Two-electron density-matrix bounds for singlet YCl, (10e, 10o)

The bond length is set to 2.38 Å. H is the Coulomb Hamiltonian of 10 electrons in the 10 natural orbitals of a ¹A₁ CASSCF/def2-SVP (core potential on Y) solution, with 9 inner orbitals (5 a₁, 2 b₁, 2 b₂) kept full. This finite model is defined by its integrals in double precision, and its lower bounds say nothing about the continuum.

Orbitals (C2v labels; main atomic weights; outer means beyond the valence shells):
1 (a₁): σ on Cl; Cl 3s 86%
2 (b₁), 3 (b₂): Cl 3pπ
4 (a₁): σ on Cl; Cl 3p 85%, Cl 3s 9%
5 (a₁): Y 5sσ
6 (a₁): partly outer σ
7 (a₂): Y 4dδ
8 (a₁): outer Cl dσ
9 (b₁), 10 (b₂): outer Cl dπ

The determinant Φ with occupations |2222200000⟩ lies at −497.2831 hartree. E is H's lowest singlet eigenvalue, in millihartree (mEh) from there, and −E will be called the correlation energy. How closely does each positivity condition bound E, and what does it forbid?

Energy bounds are rounded outwards (lower ones down, upper ones up). The gaps and percentages that follow come from the printed numbers, and are rounded down where marked ≥.

⟨H⟩ is linear in the one- and two-electron density matrices (the moments), so its minimum under conditions that every state obeys is a lower bound, here certified in interval arithmetic. The minimizing moments are called the optimum. With annihilators a, occupations n = a†a and their total N, ⟨B†B⟩ ≥ 0 for any linear combination B of monomials aa (D), a†a† (Q) or a†a (G). For aaa (T1) or a†aa (T2), the three-electron terms cancel in ⟨B†B + BB†⟩ ≥ 0. The moments are spin-invariant, and obey the sum rules ⟨X(N − 10)⟩ = ⟨XS_z⟩ = 0 for X = 1 or a†a. So the 10 electrons form 15 singlet and 30 triplet pairs, as do the 10 holes. The 755 distinct moments fill blocks of these sizes.
operators | A₁ | A₂ | B₁ | B₂
D, Q, spin 0 | 22 | 9 | 12 | 12
D, Q, spin 1 | 12 | 9 | 12 | 12
G, spin 0 | 34 | 18 | 24 | 24
G, spin 1 | 34 | 18 | 24 | 24
T1, spin 1/2 | 93 | 73 | 82 | 82
T1, spin 3/2 | 24 | 32 | 32 | 32
T2, spin 1/2 | 284 | 220 | 248 | 248
T2, spin 3/2 | 117 | 105 | 114 | 114

H couples Φ by V = 34 mEh to a function with occupations |2222020000⟩ that lies Δ = 195 above it, so those two alone reach about Δ/2 − √(V² + Δ²/4) = −5.8. Full CI (4,984 ¹A₁ functions) gives a state Ψ with the leading weights |2222200000⟩ 0.929, |2222020000⟩ 0.025, |2222002000⟩ 0.022, |2121200110⟩ 0.0037, |2211200101⟩ 0.0037, |2112200011⟩ 0.0026 and occupations 1.999, 1.988, 1.988, 1.977, 1.903, 0.053, 0.045, 0.016, 0.015, 0.015. Ψ proves E ≤ −60.4164 and is numerically exact, so a lower bound's gap to that is its own slack. Among cheaper upper bounds, CISD (102 functions) gives −57.0, CISDT (530 functions) gives −57.3 and CISDTQ (1,712 functions) gives −60.344.

In the ladder, Pauli caps each spin orbital at one electron. An eigenvalue is the least value of a condition's mean square over B with coefficients of norm 1, and the last column has those below −10⁻⁵ of the next two conditions, at each optimum.
conditions | E ≥ | gap | gap over −E | seconds | eigenvalues
D | −5566 | 5505.5836 | 9113% | 0.3 | Q −3.6, G −18
D+Pauli | −3143 | 3082.5836 | 5102% | 0.2 | Q −1.0, G −6.9
DQ | −659 | 598.5836 | 991% | 0.3 | G −2.3, T1 −0.50
DG | −77.18 | 16.7636 | 28% | 0.4 | Q −0.031, T1 −0.027
DQG | −68.91 | 8.4936 | 14% | 0.5 | T1 −0.0052, T2 −0.0099
DQG+T1 | −63.12 | 2.7036 | 4.5% | 1.4 | T2 −0.0028
DQG+T2 | −60.5443 | 0.1279 | 0.21% | 9.5 | –
DQG+T1+T2 | −60.5441 | 0.1277 | 0.21% | 11 | –

D alone lets orbital 1 [σ on Cl] hold 4.53 electrons, and Pauli closes 44% of the D gap.

The D+Pauli optimum violates Q, for example on orbitals 1, 4 [σ on Cl]. Take B₁ = a†₄↑a†₄↓ and B₂ = a†₁↑a†₁↓.
rounded mean of | Ψ | D+Pauli
B₁†B₁ = (1−n₄↑)(1−n₄↓) = 1 − n₄↑ − n₄↓ + n₄↑n₄↓ | 0.007 | 1.549
B₂†B₂ = (1−n₁↑)(1−n₁↓) = 1 − n₁↑ − n₁↓ + n₁↑n₁↓ | 0.001 | 1.345
B₁†B₂ = a₄↓a₄↑a†₁↑a†₁↓ = a†₁↑a†₁↓a₄↓a₄↑ | 0.002 | −2.404
In the last column the cross term's size exceeds the Cauchy–Schwarz limit √(1.549×1.345) = 1.443. For B = B₁ + B₂, ⟨B†B⟩ = 1.549 + 1.345 − 2×2.404 = −1.914, against 0.012 in Ψ. In all, Q closes 81% of the D+Pauli gap. Imposing this 2×2 block alone gives E ≥ −3087, or 2.3% of the gain from Q. All of Q on these 2 orbitals gives E ≥ −2952, or 7.7% of that gain.

The DQ optimum violates G, for example on orbitals 1 [σ on Cl], 7 [Y 4dδ] and 8 [outer Cl dσ]. Take B₁ = a†₈↑a₇↓ and B₂ = a†₁↑a₇↓.
rounded mean of | Ψ | DQ
B₁†B₁ = n₇↓(1−n₈↑) = n₇↓ − n₇↓n₈↑ | 0.022 | 0.318
B₂†B₂ = (1−n₁↑)n₇↓ = n₇↓ − n₁↑n₇↓ | 0.000 | −0.070
B₁†B₂ = −n₇↓a†₁↑a₈↑ | 0.000 | −0.302
The last column's −0.070 for B₂ is already impossible, and the cross term makes it worse. For B = B₁ + B₂, ⟨B†B⟩ = 0.318 − 0.070 − 2×0.302 = −0.356, against 0.022 in Ψ. In all, G closes 99% of the DQ gap. Imposing this 2×2 block alone gains next to nothing. All of G on these 3 orbitals gives E ≥ −655, or 0.7% of the gain from G.

The DG optimum violates Q, for example on orbitals 2, 3 [Cl 3pπ]. Take B₁ = a†₂↑a†₂↓ and B₂ = a†₃↑a†₃↓.
rounded mean of | Ψ | DG
B₁†B₁ = (1−n₂↑)(1−n₂↓) = 1 − n₂↑ − n₂↓ + n₂↑n₂↓ | 0.002 | 0.000
B₂†B₂ = (1−n₃↑)(1−n₃↓) = 1 − n₃↑ − n₃↓ + n₃↑n₃↓ | 0.002 | 0.000
B₁†B₂ = a₂↓a₂↑a†₃↑a†₃↓ = a†₃↑a†₃↓a₂↓a₂↑ | 0.001 | −0.006
In the last column B₁ has a mean square of about zero, which by Cauchy–Schwarz leaves no room for such a cross term. For B = B₁ + B₂, ⟨B†B⟩ = 0.000 + 0.000 − 2×0.006 = −0.012, against 0.006 in Ψ. In all, Q closes 49% of the DG gap. Imposing this 2×2 block alone gives E ≥ −76.69, or 5.9% of the gain from Q. All of Q on these 2 orbitals gives E ≥ −76.68, or 6.0% of that gain.

The DQG optimum violates T1, for example on orbitals 5 [Y 5sσ], 6 [partly outer σ] and 7 [Y 4dδ]. For B = a₇↑a₆↑a₅↑ (braces are anticommutators), {B†, B} = n₅↑n₆↑n₇↑ + (1−n₅↑)(1−n₆↑)(1−n₇↑) = 1 − n₅↑ − n₆↑ − n₇↑ + n₅↑n₆↑ + n₅↑n₇↑ + n₆↑n₇↑ has the rounded mean 0.000 in Ψ, but −0.002 in that optimum. In all, T1 closes 68% of the DQG gap. Imposing this inequality alone gives E ≥ −68.42, or 8.5% of the gain from T1. All of T1 on these 3 orbitals gives E ≥ −68.34, or 9.8% of that gain.

The DQG optimum violates T2, for example on orbitals 2, 3 [Cl 3pπ] and 9, 10 [outer Cl dπ]. Take B₁ = a†₉↓a₁₀↓a₂↑ and B₂ = a†₉↓a₉↑a₃↓.
rounded mean of | Ψ | DQG
{B₁†, B₁} = n₂↑(1−n₉↓)n₁₀↓ + (1−n₂↑)n₉↓(1−n₁₀↓) = n₉↓ − n₂↑n₉↓ + n₂↑n₁₀↓ − n₉↓n₁₀↓ | 0.0081 | 0.0076
{B₂†, B₂} = n₃↓n₉↑(1−n₉↓) + (1−n₃↓)(1−n₉↑)n₉↓ | 0.0034 | 0.0005
{B₁†, B₂} = [(1−n₉↓) + n₉↓]a†₂↑a†₁₀↓a₉↑a₃↓ = a†₂↑a†₁₀↓a₉↑a₃↓ | 0.0040 | 0.0052
In the last column the cross term's size exceeds the Cauchy–Schwarz limit √(0.0076×0.0005) = 0.0019. For B = B₁ − 2B₂, ⟨B†B + BB†⟩ = 0.0076 + 4×0.0005 − 4×0.0052 = −0.0112, against 0.0057 in Ψ. In all, T2 closes 98% of the DQG gap. Imposing this 2×2 block alone gives E ≥ −68.52, or 4.7% of the gain from T2. All of T2 on these 4 orbitals gives E ≥ −66.86, or 25% of that gain.

The DQG+T1 optimum violates T2, for example on orbitals 4 [σ on Cl], 6 [partly outer σ] and 8 [outer Cl dσ]. Take B₁ = a†₈↓a₈↑a₆↑ and B₂ = a†₄↓a₈↑a₄↑.
rounded mean of | Ψ | DQG+T1
{B₁†, B₁} = n₆↑n₈↑(1−n₈↓) + (1−n₆↑)(1−n₈↑)n₈↓ = n₈↓ + n₆↑n₈↑ − n₆↑n₈↓ − n₈↑n₈↓ | 0.00408 | 0.00365
{B₂†, B₂} = n₄↑(1−n₄↓)n₈↑ + (1−n₄↑)n₄↓(1−n₈↑) | 0.00086 | 0.00030
{B₁†, B₂} = [n₈↑ + (1−n₈↑)]a†₄↓a†₆↑a₈↓a₄↑ = a†₄↓a†₆↑a₈↓a₄↑ | 0.00137 | 0.00153
In the last column the cross term's size exceeds the Cauchy–Schwarz limit √(0.00365×0.00030) = 0.00105. For B = B₁ − 2B₂, ⟨B†B + BB†⟩ = 0.00365 + 4×0.00030 − 4×0.00153 = −0.00127, against 0.00204 in Ψ. In all, T2 closes 95% of the DQG+T1 gap. Imposing this 2×2 block alone gives E ≥ −63.09, or 1.2% of the gain from T2. All of T2 on these 3 orbitals gives E ≥ −63.08, or 1.6% of that gain.

The optima's moments, here and above, are uncertified. In this selection, n with no arrow counts both spins, and S is an orbital's spin.
rounded mean of | Ψ | DQG+T1+T2 | DQG+T1 | DQG | DQ
n₁ | 1.999 | 1.999 | 1.998 | 1.996 | 1.713
n₂, n₃ | 1.988 | 1.988 | 1.987 | 1.982 | 1.563
n₄ | 1.977 | 1.977 | 1.976 | 1.975 | 1.312
n₅ | 1.903 | 1.903 | 1.901 | 1.901 | 1.001
n₆ | 0.053 | 0.053 | 0.056 | 0.060 | 0.992
n₇ | 0.045 | 0.045 | 0.047 | 0.053 | 0.999
n₈ | 0.016 | 0.016 | 0.017 | 0.017 | 0.298
n₉, n₁₀ | 0.015 | 0.015 | 0.016 | 0.017 | 0.280
a†₆↑a†₆↓a₅↓a₅↑ | −0.154 | −0.154 | −0.155 | −0.158 | −0.002
a†₇↑a†₇↓a₅↓a₅↑ | −0.146 | −0.146 | −0.148 | −0.154 | 0.000
a†₈↑a†₈↓a₄↓a₄↑ | −0.048 | −0.048 | −0.050 | −0.044 | −0.094
S₄·S₈ | −0.006 | −0.006 | −0.006 | −0.006 | 0.005
S₂·S₉ | −0.005 | −0.005 | −0.005 | −0.005 | −0.002

So −60.5441 ≤ E ≤ −60.4164. CISD provably holds at least 57.0/68.91 ≥ 82.7% of the correlation energy by DQG, and 57.0/60.5441 ≥ 94.1% by DQG+T1+T2.